A quantum dot of 17 unit cubes in three layers

Layer 1:
· · · ·
· A B ·
C D E ·

Layer 2:
· F G H
· I J K
L M N ·

Layer 3:
· O P ·
· Q · ·
· · · ·

Layers are stacked along z, with x to the right and y up the page. Bound the lowest eigenvalue λ of the continuum −∇² in the union of A to Q, with ψ = 0 on its surface. How much does λ rise when one cube is removed?

Bounds, including those on each rise, are rounded outwards (lower ones down, upper ones up). Gaps and rises come from the printed bounds.

Enlarging the dot lowers λ, so the enclosing 4×3×3 box gives λ ≥ π²(1/16 + 1/9 + 1/9) ≥ 2.810. The ball of the same volume 17, with a radius just under 1.5951, lies lower too (Faber–Krahn), so λ ≥ π²/1.5951² ≥ 3.879. Along a wall-to-wall chord of length ℓ, the kinetic energy is at least π²/ℓ² per unit probability. Summed over the axis-parallel chords through a point, 1/ℓ² is 1/9 + 1/9 + 1/9 = 1/3 in I; 1/9 + 1/9 + 1/4 = 17/36 in F, G, J, M and N; 1/9 + 1/4 + 1/4 = 11/18 in A, D and E; 1/4 + 1/4 + 1/4 = 3/4 in B and O; 1/9 + 1/4 + 1 = 49/36 in C, H, K, L and Q; 1/4 + 1/4 + 1 = 3/2 in P. So λ ≥ π²/3 ≥ 3.289.

A plane section, which costs at least its own lowest level (certified separately), can replace two of the chords. Each cube then pays for its section and for the chord normal to it.

normal | sections and their lower bounds | a cheapest cube | λ ≥
x | ADFIMOQ 3.68; BEGJNP 4.66; CL, HK 12.33 | D: 3.68 + π²/9 | 4.77
y | CDELMN 3.56; ABIJKQ 4.47; FGHOP 4.69 | M: 3.56 + π²/9 | 4.65
z | FGHIJKLMN 2.68; ABCDE 4.69; OPQ 9.58 | I: 2.68 + π²/9 | 3.77

The inscribed 2×2×2 box ABDEIJMN gives λ ≤ 3π²/4 ≤ 7.403. A better trial state mixes the normalized ground states of four boxes, each extended by zero: u₁ on ABDEIJMN (2×2×2, level 7.403), u₂ on CDELMN (3×1×2, level 13.44), u₃ on FGHIJK (3×2×1, level 13.44) and u₄ on FIOQ (1×2×2, level 14.81). Where they overlap, (∫uᵢuⱼ, ∫∇uᵢ·∇uⱼ) is (0.486, 2.94) for u₁u₂; (0.154, 0.170) for u₁u₃; (0.0608, −0.150) for u₁u₄; (0.214, 1.30) for u₃u₄. These are rounded to the safe side, and ψ = 10u₁ + u₂ + 2u₃ + u₄ has ∫ψ² ≥ 123.952 and ∫|∇ψ|² ≤ 890.11, so λ ≤ 7.182.

Hersch's method gives each shared face its own number p, and adds p∫ψ² over that face to the energy on one side and −p∫ψ² on the other, which changes nothing in total. Each cube then separates into intervals with these Robin coefficients at their ends (∞ at walls), and λ is at least the lowest cube's level. The table gives each interval's two coefficients and its ground state, with rounded constants and coordinates measured within the cube, and adds up the exact levels, each rounded down.

cube | x ends: ground state | y | z | level ≥
A | (∞, 0): sin(πx/2) | (0, ∞): cos(πy/2) | (∞, −0.5): sin(1.17z) | 2.46 + 2.46 + 1.35 = 6.27
B | (0, ∞): cos(πx/2) | (0.5, ∞): sin(1.84(1−y)) | (∞, −0.9): sin(0.542z) | 2.46 + 3.37 + 0.29 = 6.12
C | (∞, −2.5): sinh(2.46x) | (∞, ∞): sin(πy) | (∞, 0): sin(πz/2) | −6.08 + 9.86 + 2.46 = 6.24
D | (2.5, 0.1): sin(1.20x + 0.45) | (∞, 0): sin(πy/2) | (∞, −0.1): sin(1.50z) | 1.45 + 2.46 + 2.26 = 6.17
E | (−0.1, ∞): sin(1.50(1−x)) | (∞, −0.5): sin(1.17y) | (∞, 0): sin(πz/2) | 2.26 + 1.35 + 2.46 = 6.07
F | (∞, 0.2): sin(1.69x) | (−1.3, ∞): sinh(0.978(1−y)) | (∞, 1.1): sin(2.06z) | 2.85 − 0.96 + 4.24 = 6.13
G | (−0.2, 2): sin(0.925(1−x) + 0.43) | (−1, ∞): (1−y) | (∞, 2.1): sin(2.31z) | 0.85 + 5.33 = 6.18
H | (−2, ∞): sinh(1.92(1−x)) | (−1, ∞): (1−y) | (∞, ∞): sin(πz) | −3.67 + 9.86 = 6.19
I | (∞, 0.3): sin(1.74x) | (0.2, 1.3): cos(1.07y − 0.19) | (0.5, 2.4): sin(1.39(1−z) + 0.53) | 3.03 + 1.14 + 1.93 = 6.10
J | (−0.3, 2.8): sin(0.938(1−x) + 0.32) | (0.5, 1): cos(1.14y − 0.41) | (0.9, ∞): sin(1.99(1−z)) | 0.87 + 1.29 + 3.97 = 6.13
K | (−2.8, ∞): sinh(2.78(1−x)) | (∞, 1): sin(2.03y) | (∞, ∞): sin(πz) | −7.72 + 4.11 + 9.86 = 6.25
L | (∞, −2.5): sinh(2.46x) | (∞, ∞): sin(πy) | (0, ∞): cos(πz/2) | −6.08 + 9.86 + 2.46 = 6.24
M | (2.5, 0.1): sin(1.20x + 0.45) | (∞, −0.2): sin(1.43y) | (0.1, ∞): sin(1.63(1−z)) | 1.45 + 2.05 + 2.66 = 6.16
N | (−0.1, ∞): sin(1.50(1−x)) | (∞, −0.5): sin(1.17y) | (0, ∞): cos(πz/2) | 2.26 + 1.35 + 2.46 = 6.07
O | (∞, 0.8): sin(1.96x) | (0.1, ∞): sin(1.63(1−y)) | (−1.1, ∞): sinh(0.553(1−z)) | 3.83 + 2.66 − 0.31 = 6.18
P | (−0.8, ∞): sin(0.759(1−x)) | (∞, ∞): sin(πy) | (−2.1, ∞): sinh(2.03(1−z)) | 0.57 + 9.86 − 4.12 = 6.31
Q | (∞, ∞): sin(πx) | (∞, −0.1): sin(1.50y) | (−2.4, ∞): sinh(2.36(1−z)) | 9.86 + 2.26 − 5.56 = 6.56

Hence λ ≥ 6.07, set by E and N, which beats the planes' 4.77. Subdividing tightens this. Each row below uses the optimal p on its grid for the lower bound, and Rayleigh–Ritz with piecewise triquadratic functions for the upper one. Graded parts grow as 1:3:5 from both ends.

parts per side | numbers p | functions | lower | upper | gap/upper | time
1 | 26 | 55 | 6.16 | 6.86 | 10% | 9 ms
2 equal | 308 | 727 | 6.41 | 6.76 | 5.2% | 40 ms
4 equal | 2864 | 7183 | 6.56 | 6.73 | 2.5% | 0.6 s
4 graded | 2864 | 7183 | 6.60 | 6.72 | 1.8% | 0.8 s
6 graded | 10116 | 25895 | 6.650 | 6.706 | 0.84% | 6.6 s

Removing a cube can only raise λ. The same method encloses the new level, here for seven of the cubes, favouring the well-occupied ones, beside the (uncertified) probability that each held before. Rises are measured from [6.650, 6.706].

removed | probability | lower | upper | rise
B | 10% | 8.72 | 9.02 | 30% to 36%
D | 11% | 8.25 | 8.57 | 23% to 29%
E | 8.6% | 8.16 | 8.48 | 21% to 28%
G | 1.4% | 6.889 | 6.963 | 2.7% to 4.8%
I | 17% | 9.84 | 10.13 | 46% to 53%
J | 16% | 9.39 | 9.65 | 40% to 46%
M | 12% | 8.61 | 8.96 | 28% to 35%